Concavity in a coupling for the spin-1/2 XXZ model on an open chain of five sites

The bonds ⟨ij⟩ are 1–2, 2–3, 3–4, 4–5. H = Σ J [SᵢˣSⱼˣ + SᵢʸSⱼʸ + Δ SᵢᶻSⱼᶻ], in the sector whose total Sᶻ is N below its maximum. Bound the lowest eigenvalue E(Δ) over the whole range given, and at its midpoint the ground-state mean O of dH/dΔ, which is Σ J SᵢᶻSⱼᶻ.
  (a) N = 2; J = 4; 0 ≤ Δ ≤ 2
  (b) N = 2; J = 8 on 1–2, 4–5 and 4 elsewhere; −1 ≤ Δ ≤ 3
  (c) N = 2; J = 4; −1 ≤ Δ ≤ 1
  (d) N = 2; J = 4 on 1–2, 4–5 and 8 elsewhere; 0 ≤ Δ ≤ 2

Bounds are rounded outwards (lower ones down, upper ones up). Percentages come from the rounded numbers as printed.

(a) Turn sites 2 and 4 by π about z, which reverses the sign of the transverse terms (Marshall). No off-diagonal element is positive, so by Perron–Frobenius some ground state is nonnegative and has every symmetry. Up to the site permutation (1 5)(2 4), the amplitudes (with their weights) are ψ₁ on ↓↓↑↑↑ (2), ψ₂ on ↓↑↓↑↑ (2), ψ₃ on ↓↑↑↓↑ (2), ψ₄ on ↓↑↑↑↓ (1), ψ₅ on ↑↓↓↑↑ (2), ψ₆ on ↑↓↑↓↑ (1). The weight w counts the configurations that share an amplitude. H is symmetric for the squared norm Σ wψ², and ⟨H⟩ = Σ wψ(Hψ)/Σ wψ². On the amplitudes, H acts as
  (Hψ)₁ = 2Δψ₁ − 2ψ₂
  (Hψ)₂ = −2ψ₁ − 2Δψ₂ − 2ψ₃ − 2ψ₅
  (Hψ)₃ = −2ψ₂ − 2Δψ₃ − 2ψ₄ − 2ψ₆
  (Hψ)₄ = −4ψ₃
  (Hψ)₅ = −2ψ₂ − 2ψ₆
  (Hψ)₆ = −4ψ₃ − 4ψ₅ − 4Δψ₆

For any positive ψ, the lowest level is a weighted average of the entry-by-entry ratios Hψ/ψ, as the overlap of ψ with that nonnegative ground state shows. So the least ratio is a lower bound (Barta). Barta's bound at the two ends:
  at Δ = 0, ψ = (11, 30, 41, 30, 30, 52) gives Hψ = (−60, −164, −224, −164, −164, −284) and E ≥ −82/15 ≥ −5.47
  at Δ = 2, ψ = (2, 10, 20, 8, 11, 48) gives Hψ = (−12, −106, −212, −80, −116, −508) and E ≥ −53/5 = −10.6
A minimum of linear functions is concave, so in between E lies above the chord through these bounds: E ≥ −5.47 − 2.565Δ.

The trial state (1, 5, 8, 4, 5, 14) gives
  E ≤ [−20 − 280 − 736 − 128 − 380 − 728 + (4 − 100 − 256 − 784)Δ]/(2 + 50 + 128 + 16 + 50 + 196) = (−2272 − 1136Δ)/442,
so −8.035 ≤ E(1) ≤ −7.71. The midpoint's ground state is a trial state at both ends, so E(midpoint ± s) ≤ E(midpoint) ± sO. Thus (−10.6 + 7.71) ≤ O ≤ (−7.71 + 5.47), or −2.890 ≤ O ≤ −2.240. Numerically (uncertified) E(1) ≈ −7.712 and O ≈ −2.571, so the range is 25% of |O|.

(b) Now
  (Hψ)₁ = 4Δψ₁ − 2ψ₂
  (Hψ)₂ = −2ψ₁ − 2Δψ₂ − 2ψ₃ − 4ψ₅
  (Hψ)₃ = −2ψ₂ − 4Δψ₃ − 4ψ₄ − 4ψ₆
  (Hψ)₄ = −8ψ₃ − 2Δψ₄
  (Hψ)₅ = −4ψ₂ − 2ψ₆
  (Hψ)₆ = −8ψ₃ − 4ψ₅ − 6Δψ₆

Barta's bound at the two ends:
  at Δ = −1, ψ = (1, 1, 1, 1, 1, 1) gives Hψ = (−6, −6, −6, −6, −6, −6) and E ≥ −6
  at Δ = 3, ψ = (1, 5, 28, 14, 6, 56) gives Hψ = (2, −112, −626, −308, −132, −1256) and E ≥ −157/7 ≥ −22.43
The chord gives E ≥ −10.1075 − 4.1075Δ.

The trial state (0, 2, 7, 5, 2, 9) gives
  E ≤ [−88 − 840 − 280 − 104 − 576 + (−16 − 392 − 50 − 486)Δ]/(8 + 98 + 25 + 8 + 81) = (−1888 − 944Δ)/220,
so −14.215 ≤ E(1) ≤ −12.87. The ends then give (−22.43 + 12.87)/2 ≤ O ≤ (−12.87 + 6)/2, or −4.780 ≤ O ≤ −3.435. Numerically E(1) ≈ −12.887 and O ≈ −4.296, so the range is 31% of |O|.

(c) Now
  (Hψ)₁ = 2Δψ₁ − 2ψ₂
  (Hψ)₂ = −2ψ₁ − 2Δψ₂ − 2ψ₃ − 2ψ₅
  (Hψ)₃ = −2ψ₂ − 2Δψ₃ − 2ψ₄ − 2ψ₆
  (Hψ)₄ = −4ψ₃
  (Hψ)₅ = −2ψ₂ − 2ψ₆
  (Hψ)₆ = −4ψ₃ − 4ψ₅ − 4Δψ₆

Barta's bound at the two ends:
  at Δ = −1, ψ = (1, 1, 1, 1, 1, 1) gives Hψ = (−4, −4, −4, −4, −4, −4) and E ≥ −4
  at Δ = 1, ψ = (3, 14, 23, 12, 14, 40) gives Hψ = (−22, −108, −178, −92, −108, −308) and E ≥ −178/23 ≥ −7.74
The chord gives E ≥ −5.87 − 1.87Δ.

The trial state (3, 8, 11, 8, 8, 14) gives
  E ≤ [−96 − 704 − 1320 − 352 − 704 − 1064 + (36 − 256 − 484 − 784)Δ]/(18 + 128 + 242 + 64 + 128 + 196) = (−4240 − 1488Δ)/776,
so −5.870 ≤ E(0) ≤ −5.46. The ends then give (−7.74 + 5.46) ≤ O ≤ (−5.46 + 4), or −2.280 ≤ O ≤ −1.460. Numerically E(0) ≈ −5.464 and O ≈ −1.911, so the range is 43% of |O|.

(d) Now
  (Hψ)₁ = 2Δψ₁ − 4ψ₂
  (Hψ)₂ = −4ψ₁ − 4Δψ₂ − 4ψ₃ − 2ψ₅
  (Hψ)₃ = −4ψ₂ − 2Δψ₃ − 2ψ₄ − 2ψ₆
  (Hψ)₄ = −4ψ₃ + 2Δψ₄
  (Hψ)₅ = −2ψ₂ − 4ψ₆
  (Hψ)₆ = −4ψ₃ − 8ψ₅ − 6Δψ₆

Barta's bound at the two ends:
  at Δ = 0, ψ = (1, 2, 2, 1, 2, 3) gives Hψ = (−8, −16, −16, −8, −16, −24) and E ≥ −8
  at Δ = 2, ψ = (3, 14, 15, 4, 16, 54) gives Hψ = (−44, −216, −232, −44, −244, −836) and E ≥ −418/27 ≥ −15.49
The chord gives E ≥ −8 − 3.745Δ.

The trial state (1, 3, 3, 1, 3, 7) gives
  E ≤ [−24 − 132 − 168 − 12 − 204 − 252 + (4 − 72 − 36 + 2 − 294)Δ]/(2 + 18 + 18 + 1 + 18 + 49) = (−792 − 396Δ)/106,
so −11.745 ≤ E(1) ≤ −11.2. The ends then give (−15.49 + 11.2) ≤ O ≤ (−11.2 + 8), or −4.290 ≤ O ≤ −3.200. Numerically E(1) ≈ −11.211 and O ≈ −3.737, so the range is 29% of |O|.